A particle in a floor plan of 15 rectangles

· · A · · ·
· · B C · ·
· · D E F G
· H I J K ·
L M · N O ·

The columns are 4, 1, 3, 3, 1 and 2 wide, and the rows, from the top, 2, 1, 2, 1 and 2 high. Bound the lowest eigenvalue λ of the continuum −∇² in the lettered region, with ψ = 0 on its walls. Which shared edges matter most to the lower bound?

Bounds are rounded outwards (lower ones down, upper ones up). Gaps and losses come from the printed bounds.

Enlarging the region lowers λ, so the enclosing 14×8 box gives λ ≥ π²(1/196 + 1/64) ≥ 0.2045. Rounding it into a disc of the same area 56 also lowers it (Faber–Krahn), so λ ≥ 2.4048²π/56 ≥ 0.3244. Along a wall-to-wall chord of length ℓ, the kinetic energy is at least π²/ℓ² per unit probability. Summed over the axis-parallel chords through a point, 1/ℓ² is 1/81 + 1/36 = 13/324 in D and E; 1/64 + 1/36 = 25/576 in I and J; 1/81 + 1/25 = 106/2025 in F; 1/36 + 1/36 = 1/18 in B and C; 1/64 + 1/25 = 89/1600 in K; 1/36 + 1/16 = 13/144 in N; and no less in A, G, H, L, M and O. So λ ≥ 13π²/324 ≥ 0.3960.

The inscribed 6×4 rectangle BCDEIJ gives λ ≤ 13π²/144 ≤ 0.8911. A better trial state mixes the normalized ground states of three rectangles, each extended by zero: u₁ on BCDEIJ (6×4, level 0.8911), u₂ on EFJKNO (4×5, level 1.012) and u₃ on ABDI (3×6, level 1.371). Where they overlap, (∫uᵢuⱼ, ∫∇uᵢ·∇uⱼ) is (0.301, 0.0113) for u₁u₂; (0.486, 0.267) for u₁u₃. These are rounded to the safe side, and ψ = 10u₁ + 7u₂ + u₃ has ∫ψ² ≥ 201.86 and ∫|∇ψ|² ≤ 146.991, so λ ≤ 0.7282.

Hersch's method gives each shared edge its own number p, and adds p∫ψ² over that edge to the energy on one side and −p∫ψ² on the other, which changes nothing in total. Each rectangle then separates into intervals with these Robin coefficients at their ends (∞ at walls), and λ is at least the lowest rectangle's level. The table gives each interval's two coefficients and its ground state, with rounded constants and coordinates measured within the rectangle, and adds up the exact levels, each rounded down.

rectangle | x ends: ground state | y ends: ground state | level ≥
A | (∞, ∞): sin(πx/3) | (−0.8, ∞): sinh(0.713(2−y)) | 1.096 − 0.508 = 0.588
B | (∞, 0.26): sin(0.650x) | (−0.34, 0.8): sin(0.403(1−y) + 0.47) | 0.422 + 0.162 = 0.584
C | (−0.26, ∞): sin(0.265(3−x)) | (−0.82, ∞): sin(0.722(1−y)) | 0.070 + 0.520 = 0.590
D | (∞, −0.14): sin(0.415x) | (0.64, 0.34): cos(0.638y − 0.79) | 0.172 + 0.407 = 0.579
E | (0.14, 0.77): sin(0.449(3−x) + 0.53) | (0.18, 0.82): cos(0.609y − 0.29) | 0.201 + 0.371 = 0.572
F | (−0.77, 1.38): sinh(0.615(1−x) + 0.48) | (0.39, ∞): sin(0.976(2−y)) | −0.378 + 0.951 = 0.573
G | (−1.38, ∞): sinh(1.37(2−x)) | (∞, ∞): sin(πy/2) | −1.873 + 2.467 = 0.594
H | (∞, −2.21): sinh(2.15x) | (2, ∞): sin(2.29(1−y)) | −4.627 + 5.239 = 0.612
I | (2.21, −0.67): sinh(0.656x + 0.31) | (∞, −0.64): sin(1.00y) | −0.431 + 1.005 = 0.574
J | (0.67, 0.72): cos(0.582x − 0.86) | (0.54, −0.18): cos(0.484y − 0.84) | 0.338 + 0.234 = 0.572
K | (−0.72, ∞): sin(0.891(1−x)) | (0.29, −0.39): cosh(0.469y + 0.72) | 0.794 − 0.221 = 0.573
L | (∞, −1.37): sinh(1.37x) | (∞, ∞): sin(πy/2) | −1.877 + 2.467 = 0.590
M | (1.37, ∞): sin(2.14(1−x)) | (∞, −2): sinh(2.00y) | 4.580 − 3.995 = 0.585
N | (∞, 0.9): sin(0.804x) | (∞, −0.54): sinh(0.247y) | 0.646 − 0.061 = 0.585
O | (−0.9, ∞): sin(0.542(1−x)) | (∞, −0.29): sin(0.538y) | 0.294 + 0.289 = 0.583

Hence λ ≥ 0.572, set by E and J. Subdividing tightens this. Each row below uses the optimal p on its grid for the lower bound, and Rayleigh–Ritz with piecewise biquadratic functions for the upper one. Graded parts grow as 1:3:5:… from both ends.

parts per side | numbers p | functions | lower | upper | gap/upper | time
1 | 18 | 37 | 0.576 | 0.645 | 11% | 7 ms
2 equal | 96 | 193 | 0.598 | 0.636 | 6.0% | 20 ms
4 equal | 432 | 865 | 0.614 | 0.632 | 2.8% | 50 ms
8 equal | 1824 | 3649 | 0.6228 | 0.6305 | 1.2% | 0.2 s
8 graded | 1824 | 3649 | 0.6258 | 0.6298 | 0.64% | 0.1 s
16 graded | 7488 | 14977 | 0.6284 | 0.6296 | 0.19% | 0.8 s

The certificate's 0.572 closes 75% of the gap between the chords' 0.3960 and the upper bound 0.6296.

The undivided rectangles give 0.5768 with optimal p. Here one edge at a time is held at p = 0, a plain Neumann cut, and the others are re-optimized.

edge | size of its best p | λ ≥ | loss
C–E | 0.83 | 0.4401 | 0.1367
J–N | 0.55 | 0.4772 | 0.0996
E–F | 0.77 | 0.5127 | 0.0641
D–I | 0.64 | 0.5154 | 0.0614
A–B | 0.81 | 0.5219 | 0.0549
E–J | 0.18 | 0.5372 | 0.0396
B–D | 0.35 | 0.5390 | 0.0378
N–O | 0.91 | 0.5472 | 0.0296
I–J | 0.68 | 0.5476 | 0.0292
J–K | 0.72 | 0.5481 | 0.0287
F–G | 1.39 | 0.5554 | 0.0214
D–E | 0.15 | 0.5622 | 0.0146
B–C | 0.26 | 0.5729 | 0.0039
F–K | 0.39 | 0.5731 | 0.0037

No other edge costs more than the last row. The largest p, 2.22 at H–I, isn't the most needed: its two rectangles hold 2.4% of the best trial state, and those of C–E hold 45%.